Rydberg blockade on a 12-site patch of the triangular lattice, at detuning Δ = 2

12 atoms sit on a triangular grid of spacing 1 (dots are empty):
   .   1   2   3   4
 5   6   7   8   9
   .   .  10  11  12
A radius of 1.3 blockades 21 pairs: 1–2, 1–6, 1–7, 2–3, 2–7, 2–8, 3–4, 3–8, 3–9, 4–9, 5–6, 6–7, 7–8, 7–10, 8–9, 8–10, 8–11, 9–11, 9–12, 10–11, 11–12. No such pair may be doubly excited. In units of half the Rabi frequency, H = −Σ σˣᵢ − Δk on the allowed configurations, where k counts excited atoms and Δ = 2. Bound the lowest energy E₀.

Bounds, including those on Hψ/ψ, ⟨k⟩ and the cliques' levels, are rounded outwards (lower ones down, upper ones up). Widths come from the printed bounds.

Keeping the blockade only inside the cliques {1,2,7}, {3,4,9}, {5,6}, {8,10,11}, {12} enlarges the space, which can only lower the energy. Each clique is then a superatom whose drive grows as √size, with lowest level −(2 + √(4 + 4×3))/2 = −3, −(2 + √(4 + 4×2))/2 > −2.733 and −(2 + √(4 + 4×1))/2 > −2.415, so E₀ ≥ −3×3 − 2.733 − 2.415 = −14.148.

Off-diagonal elements are ≤ 0, so E₀ ≥ min Hψ/ψ for any ψ > 0 (Barta). The N(k) configurations with k excitations leave at most F(k) atoms free to be excited. Take ψ = 1.15ᵏ. Then Hψ/ψ (last column) is lowest for an excited set that leaves the most free:
k | N | such a set | its free atoms | F | −k/1.15 − 2k − 1.15F ≥
0 | 1 | {} | {1…12} | 12 | −13.8
1 | 12 | {5} | {1,2,3,4,7…12} | 10 | −14.37
2 | 45 | {1,5} | {3,4,8…12} | 7 | −13.79
3 | 64 | {4,5,12} | {1,2,7,8,10} | 5 | −14.36
4 | 34 | {1,4,5,12} | {8,10} | 2 | −13.78
5 | 5 | {1,3,5,10,12} | {} | 0 | −14.35
So this ψ gives E₀ ≥ −14.37. From above, ψ = 2.1ᵏ weights the rows by N×4.41ᵏ ≈ 1, 52.9, 875, 5489, 12,860, 8340. The unrounded weights give ⟨k⟩ ≥ 4.033, so E₀ ≤ −(2 + 2/2.1)⟨k⟩ ≤ −11.90.

Now let ψ be any function of k. Barta gives E₀ ≥ −14.07 if every ratio r(k) = ψ(k+1)/ψ(k) has F(k)r(k) ≤ 14.07 − 2k − k/r(k−1). Rounding each down:
  r(0) = 14.07/12 → 1.1725
  r(1) = (14.07 − 2 − 1/1.1725)/10 → 1.12171
  r(2) = (14.07 − 4 − 2/1.12171)/7 → 1.18385
  r(3) = (14.07 − 6 − 3/1.18385)/5 → 1.10717
  r(4) = (14.07 − 8 − 4/1.10717)/2 → 1.22859
and finally 14.07 − 10 − 5/1.22859 ≈ 0.00029 ≥ 0. This is a tridiagonal eigenproblem with squared off-diagonals (k+1)F(k) = 12, 20, 21, 20, 10. Rayleigh's upper bound replaces F(k) by its mean (k+1)N(k+1)/N(k), giving 12, 2²×45/12 ≈ 15.0, 3²×64/45 ≈ 12.8, 4²×34/64 ≈ 8.50, 5²×5/34 ≈ 3.68.

Or each excited atom brings its own factor:
atoms | neighbours | factor | true occupation ≈
5 | 5: {6} | 1.49 | 0.75
4 | 4: {3,9} | 1.55 | 0.70
12 | 12: {9,11} | 1.81 | 0.83
1 | 1: {2,6,7} | 1.4 | 0.51
6 | 6: {1,5,7} | 1.19 | 0.08
10 | 10: {7,8,11} | 1.51 | 0.69
2 | 2: {1,3,7,8} | 1.19 | 0.26
3 | 3: {2,4,8,9} | 1.06 | 0.11
11 | 11: {8,9,10,12} | 0.51 | 0.004
7 | 7: {1,2,6,8,10} | 0.51 | 0.005
9 | 9: {3,4,8,11,12} | 0.31 | 0.003
8 | 8: {2,3,7,9,10,11} | 1.04 | 0.11
Of the 161 configurations, none is worse than the first of these three:
  none excited, all free: −1.4 − 2×1.19 − 1.06 − 1.55 − 1.49 − 2×0.51 − 1.04 − 0.31 − 1.51 − 1.81 ≥ −13.570
  {2,6,9,10} excited, none free: −8 − 2/1.19 − 1/0.31 − 1/1.51 ≥ −13.569
  {5} excited, {1,2,3,4,7…12} free: −2 − 1/1.49 − 1.4 − 1.19 − 1.06 − 1.55 − 2×0.51 − 1.04 − 0.31 − 1.51 − 1.81 ≥ −13.562
So E₀ ≥ −13.570, against −14.37 with one factor.

Barta's and Rayleigh's bounds, each optimized separately, with parameters counted after symmetry and widths relative to the 2.7527 that driving provably gains below −10:
  ψ(k), from the two tridiagonal eigenvalues (5 parameters): [−14.0700, −11.9904], 76%
  a factor per excited atom (12 parameters): [−13.5488, −12.7052], 31%
  × a function of k (16 parameters): [−13.2720, −12.7081], 20%
  × a factor per free atom (25 parameters): [−12.8951, −12.7477], 5.4%
  × pair factors at distance 2 in the blockade graph (43 parameters): [−12.8641, −12.7490], 4.2%
  eigenvector (all 161 configurations): [−12.7528, −12.7527]

Elsewhere ψ(k) gives [−2.68, −2.45] at Δ = −4, [−7.75, −6.21] at Δ = 0 and [−100.50, −100.18] at Δ = 20. For large Δ the ends approach −5Δ − 10/Δ and −5Δ − 3.68/Δ.